Ground-state conditions on ⟨X⟩ for the transverse-field Ising ferromagnet on the kagome lattice, h = 2.5

Spins 1/2 with Pauli matrices X, Y, Z sit on the infinite kagome lattice (3.6.3.6). Its 2D cell has three sites (A1 to A3), and A2(0,1) is A2 shifted by (0,1) cells. Each cell's six bonds are equivalent, with J = −1: A1–A2, A1–A2(0,1), A1–A3, A1–A3(−1,1), A2–A3, A2–A3(−1,0).
H = Σ J ZᵢZⱼ − h Σ Xᵢ counts each bond once, with h = 2.5. Bound x, the mean of ⟨X⟩ over the sites, from both sides, for every periodic state that has the least energy per site, e.

Bounds and ranges are rounded outwards (lower ends down, upper ends up). Widths and percentages come from the printed numbers.

Let z be the mean of ⟨ZZ⟩ over the bonds and x that of ⟨X⟩ over the sites. Then e = −2z − 2.5 x. A ground state is stationary, ⟨[H, O]⟩ = 0 for any local O. It is also stable, ⟨P†[H, P]⟩ ≥ 0, as no local operator P can lower its energy (Bratteli–Kishimoto–Robinson). Both conditions are linear in the state, so they survive averaging over symmetries.

Call A1 site 0 and its neighbours A2, A3, A2(0,1), A3(−1,1) sites 1 to 4. Then
  [H, Z₀]/2i = 2.5 Y₀
  [H, Y₀]/2i = −2.5 Z₀ + X₀Z₁ + X₀Z₂ + X₀Z₃ + X₀Z₄
For P = aZ₀ + ibY₀, stability reads a²(2.5 x) + 2ab(2.5) + b²(2.5 x + 4z) ≥ 0 for all real a and b. So x > 0 and, since |⟨ZZ⟩| ≤ 1, the determinant gives 2.5 x² + 4x ≥ 2.5. That alone proves x ≥ 0.480.
Stationarity of Y₀Z₁, with equivalent strings merged, is
  x + 2.5 ⟨Y₀Y₁⟩ − 2.5 z + ⟨X₀Z₁Z₂⟩ + ⟨X₀Z₁Z₃⟩ + ⟨X₀Z₁Z₄⟩ = 0.

Any state bounds e from above. These repeat a unit along the given cell vectors, perhaps with commuting or disjoint gates on top, so that interval arithmetic can evaluate them on the infinite lattice.
optimized unit | repeated by | e ≤
three unentangled spins | (1,0) (0,1) | −2.7812
three spins with 6 commuting gates exp(−iθSᶻSᶻ), one a bond, in local axes | (1,0) (0,1) | −2.8094
one 12-site cluster | (2,0) (0,2) | −2.8040
one 12-site cluster joined by two 4-site gates | (2,0) (0,2) | −2.8140

The matrix ⟨P†Q⟩ over any list of operators is positive semidefinite in every state. A ground state averaged over symmetries keeps its energy, so entries can be equated under translations and 12 point operations, and many vanish or coincide by spin symmetries and time reversal. Optimizing over the remaining entries, or moments, is a semidefinite program, whose dual certificate is verified in interval arithmetic. The list is centred on A1, with 1 included, and reach is the sum of an operator's sites' distances from the centre, in bonds. This positivity uses X, Y, Z to reach 3 (81); H's own bond strings to reach 5 (34); other Pauli strings on bonds to reach 3 (112); products of spins two steps apart to reach 2 (108). Stability uses X, Y, Z to reach 3 (81); bond strings to reach 2 (54). The equations come from those short products O of two listed operators whose commutator needs no new moment. Each row minimizes and maximizes x, and also e where no trial energy is assumed.
row | constraints | moments | equations | x | width, of the possible 2 | e | seconds for x
1 | positivity, and e at most the unentangled state's | 1062 | 0 | 0.526 to 0.878 | 18% | ≥ −2.8279 | 4
2 | positivity, and e at most the best trial state's | 1062 | 0 | 0.605 to 0.800 | 9.8% | ≥ −2.8279 | 4
3 | positivity and stationarity, with no trial state | 1062 | 49 | −0.946 to 0.888 | 92% | −2.8273 to 2.6670 | 3
4 | row 3, and stability for P on one site | 1062 | 49 | 0.618 to 0.888 | 14% | −2.8273 to −2.5293 | 3
5 | row 3, and stability for sums of one-site operators | 1105 | 62 | 0.639 to 0.884 | 12% | −2.8269 to −2.6462 | 4
6 | row 5, with bond strings in those sums | 1446 | 144 | 0.677 to 0.879 | 10% | −2.8268 to −2.7367 | 11
7 | row 6 without stationarity | 1446 | 0 | 0.671 to 0.888 | 11% | −2.8278 to −2.7267 | 9
8 | row 6, and e at most the best trial state's | 1446 | 144 | 0.677 to 0.746 | 3.5% | ≥ −2.8268 | 9
9 | row 8 with longer lists | 3541 | 181 | 0.682 to 0.729 | 2.4% | ≥ −2.8215 | 90

Row 9 takes X, Y, Z to reach 4 (135); other Pauli strings on bonds to reach 4 (144); products of spins two steps apart to reach 3 (180); three-spin products to reach 2 (162) for positivity. The trial energy alone (row 2) leaves a window of 0.195, stability and stationarity alone (row 6) leave 0.202, and together (row 8) they leave 0.069. With no wavefunction at all, the conditions prove e ≤ −2.7367, which is weaker than even the unentangled state.

The rows' certificates aren't printed. Row 9 gives the best lower bound on e, and a trial state the best upper one. So −2.8215 ≤ e ≤ −2.8140, which is 0.0328 to 0.0403 below the unentangled state's −2.7812. Quantum Monte Carlo on 972 sites at temperature 1/10 gives an uncertified −2.8157 ± 0.0008.
The result is 0.682 ≤ x ≤ 0.729, from row 9. The unentangled state has 0.625, which is ruled out, and the best trial state has 0.684. Row 8 also bounds other symmetry-averaged means:
mean | proved range
z | 0.474 to 0.562
ZZ on A1–A2(1,0) (2 steps apart) | 0.398 to 0.520
ZZ on A1–A1(0,1) (2 steps apart) | 0.396 to 0.520
ZZ on A1–A1(1,0) (3 steps apart) | 0.376 to 0.517
ZZ on A1–A2(−1,0) (3 steps apart) | 0.373 to 0.518
ZZ on A1–A1(1,1) (4 steps apart) | 0.345 to 0.529

At other fields, row 6 needs no trial state to give:
h | x | e | width of e's range, relative to its lower end
1 | 0.252 to 0.679 | −2.1260 to −1.3922 | 35%
1.5 | 0.384 to 0.756 | −2.2863 to −1.8401 | 20%
2 | 0.525 to 0.825 | −2.5176 to −2.2853 | 9.2%
3 | 0.835 to 0.918 | −3.2186 to −3.1971 | 0.67%
3.5 | 0.930 to 0.943 | −3.6718 to −3.6677 | 0.11%
4.5 | 0.967 to 0.969 | −4.6263 to −4.6258 | 0.011%